Temple's inequality by Wick ordering in two dimensions

(a) A particle in two dimensions has H = −∇² + V with V = x⁴/2 + y⁴ − 2xy + y² (ħ²/2m = 1). E₀ is its lowest energy. Enclose E₀ from the mean and variance of H in a Gaussian.
(b) As in (a), with V = x⁴/2 + y⁴ + x² − 2xy + y².
(c) As in (a), with V = x⁴/2 + y⁴ + 4x² − 2xy + y².

Bounds are rounded outwards (lower ones down, upper ones up), and energy variances are rounded up. Gaps and percentages come from the rounded numbers as printed.

(a) The ground state is unchanged by every reversal of coordinates that keeps V; let E₁ be the next such level. With V₀ = x² + y²,
  V − V₀ = (1/2)(x² − y² − 1)² + (1/2)(y² − 1)² + (xy − 1)² − 2
V₀'s first such excited state is the one that grows as x² times its Gaussian, at 1 + 1 + 2 + 2 = 6, so E₁ ≥ 6 − 2 = 4 = ρ. If E₁ ≥ ρ, then (H − E₀)(H − ρ) ≥ 0, so a state of mean energy η < ρ and variance σ² gives Temple's bounds η − σ²/(ρ − η) ≤ E₀ ≤ η.

If a Gaussian φ² gives x the variance α, the Wick powers :x²: = x² − α, :x³: = x³ − 3αx and :x⁴: = x⁴ − 6αx² + 3α² are orthogonal, with ⟨(:xⁿ:)²⟩ = n!αⁿ. Mixed powers are their products. In them, the constant term of Hφ/φ is η and the rest gives σ².

Take φ = e^(−x²/2 − y²), with variances (1/2, 1/4). Then
  Hφ/φ = x⁴/2 + y⁴ − x² − 2xy − 3y² + 3
    = (1/2):x⁴: + :y⁴: + (1/2):x²: − 2:xy: − (3/2):y²: + 37/16
  σ² = (1/2)²(3/2) + (3/32) + (1/2)²(1/2) + 2²(1/8) + (3/2)²(1/8) ≤ 1.38
with 36% of that from :xy:. So η = 37/16 and E₀ ≥ 37/16 − 1.38/(4 − 37/16) = 5381/3600 > 1.49.

Take φ = e^(−5x²/8 − y²), with variances (2/5, 1/4). Then
  Hφ/φ = x⁴/2 + y⁴ − 25x²/16 − 2xy − 3y² + 13/4
    = (1/2):x⁴: + :y⁴: − (29/80):x²: − 2:xy: − (3/2):y²: + 921/400
  σ² = (1/2)²(384/625) + (3/32) + (29/80)²(8/25) + 2²(1/10) + (3/2)²(1/8) ≤ 0.971
with 41% of that from :xy:. So η = 921/400 and E₀ ≥ 921/400 − 0.971/(4 − 921/400) > 1.73.

So 1.73 ≤ E₀ ≤ 2.31, a gap of 24% of the zero-point energy (2.41). Numerically (uncertified) E₀ ≈ 2.125. On the same scale the lower bounds 1.49 and 1.73 miss it by 26% and 16%, and the upper bounds 2.32 and 2.31 by 8.1% and 7.7%.

(b) With V₀ = 16x²/9 + 16y²/9,
  V − V₀ = (1/2)(x² − y² − 7/9)² + (1/2)(y² − 14/9)² + (xy − 1)² − 407/162
V₀'s first such excited state is the one that grows as x² times its Gaussian, at 4/3 + 4/3 + 8/3 + 8/3 = 8, so E₁ ≥ 8 − 407/162 > 27/5 = ρ.

Take φ = e^(−x² − y²), with variances (1/4, 1/4). Then
  Hφ/φ = x⁴/2 + y⁴ − 3x² − 2xy − 3y² + 4
    = (1/2):x⁴: + :y⁴: − (9/4):x²: − 2:xy: − (3/2):y²: + 89/32
  σ² = (1/2)²(3/32) + (3/32) + (9/4)²(1/8) + 2²(1/16) + (3/2)²(1/8) ≤ 1.29
with 49% of that from :x²:. So η = 89/32 and E₀ ≥ 89/32 − 1.29/(27/5 − 89/32) > 2.288.

Take φ = e^(−5x²/6 − 5y²/6), with variances (3/10, 3/10). Then
  Hφ/φ = x⁴/2 + y⁴ − 16x²/9 − 2xy − 16y²/9 + 10/3
    = (1/2):x⁴: + :y⁴: − (79/90):x²: − 2:xy: + (1/45):y²: + 1603/600
  σ² = (1/2)²(243/1250) + (243/1250) + (79/90)²(9/50) + 2²(9/100) + (1/45)²(9/50) ≤ 0.742
with 49% of that from :xy:. So η = 1603/600 and E₀ ≥ 1603/600 − 0.742/(27/5 − 1603/600) > 2.399.

So 2.399 ≤ E₀ ≤ 2.672, a gap of 11% of the zero-point energy. Numerically (uncertified) E₀ ≈ 2.5597. On the same scale the lower bounds 2.288 and 2.399 miss it by 11% and 6.3%, and the upper bounds 2.782 and 2.672 by 8.7% and 4.4%.

(c) With V₀ = 9x²/4 + 9y²/4,
  V − V₀ = (1/2)(x² − 1/4)² + (y² − 7/8)² + 2(x − y/2)² − 51/64
V₀'s first such excited state is the one that grows as x² times its Gaussian, at 3/2 + 3/2 + 3 + 3 = 9, so E₁ ≥ 9 − 51/64 > 41/5 = ρ.

Take φ = e^(−x² − y²), with variances (1/4, 1/4). Then
  Hφ/φ = x⁴/2 + y⁴ − 2xy − 3y² + 4
    = (1/2):x⁴: + :y⁴: + (3/4):x²: − 2:xy: − (3/2):y²: + 113/32
  σ² = (1/2)²(3/32) + (3/32) + (3/4)²(1/8) + 2²(1/16) + (3/2)²(1/8) ≤ 0.719
with 39% of that from :y²:. So η = 113/32 and E₀ ≥ 113/32 − 0.719/(41/5 − 113/32) > 3.377.

Take φ = e^(−9x²/8 − 7y²/8), with variances (2/9, 2/7). Then
  Hφ/φ = x⁴/2 + y⁴ − 17x²/16 − 2xy − 33y²/16 + 4
    = (1/2):x⁴: + :y⁴: − (19/48):x²: − 2:xy: − (39/112):y²: + 4622/1323
  σ² = (1/2)²(128/2187) + (384/2401) + (19/48)²(8/81) + 2²(4/63) + (39/112)²(8/49) ≤ 0.464
with 55% of that from :xy:. So η = 4622/1323 and E₀ ≥ 4622/1323 − 0.464/(41/5 − 4622/1323) > 3.394.

So 3.394 ≤ E₀ ≤ 3.494, a gap of 2.9% of the zero-point energy. Numerically (uncertified) E₀ ≈ 3.4397. On the same scale the lower bounds 3.377 and 3.394 miss it by 1.8% and 1.3%, and the upper bounds 3.532 and 3.494 by 2.7% and 1.6%.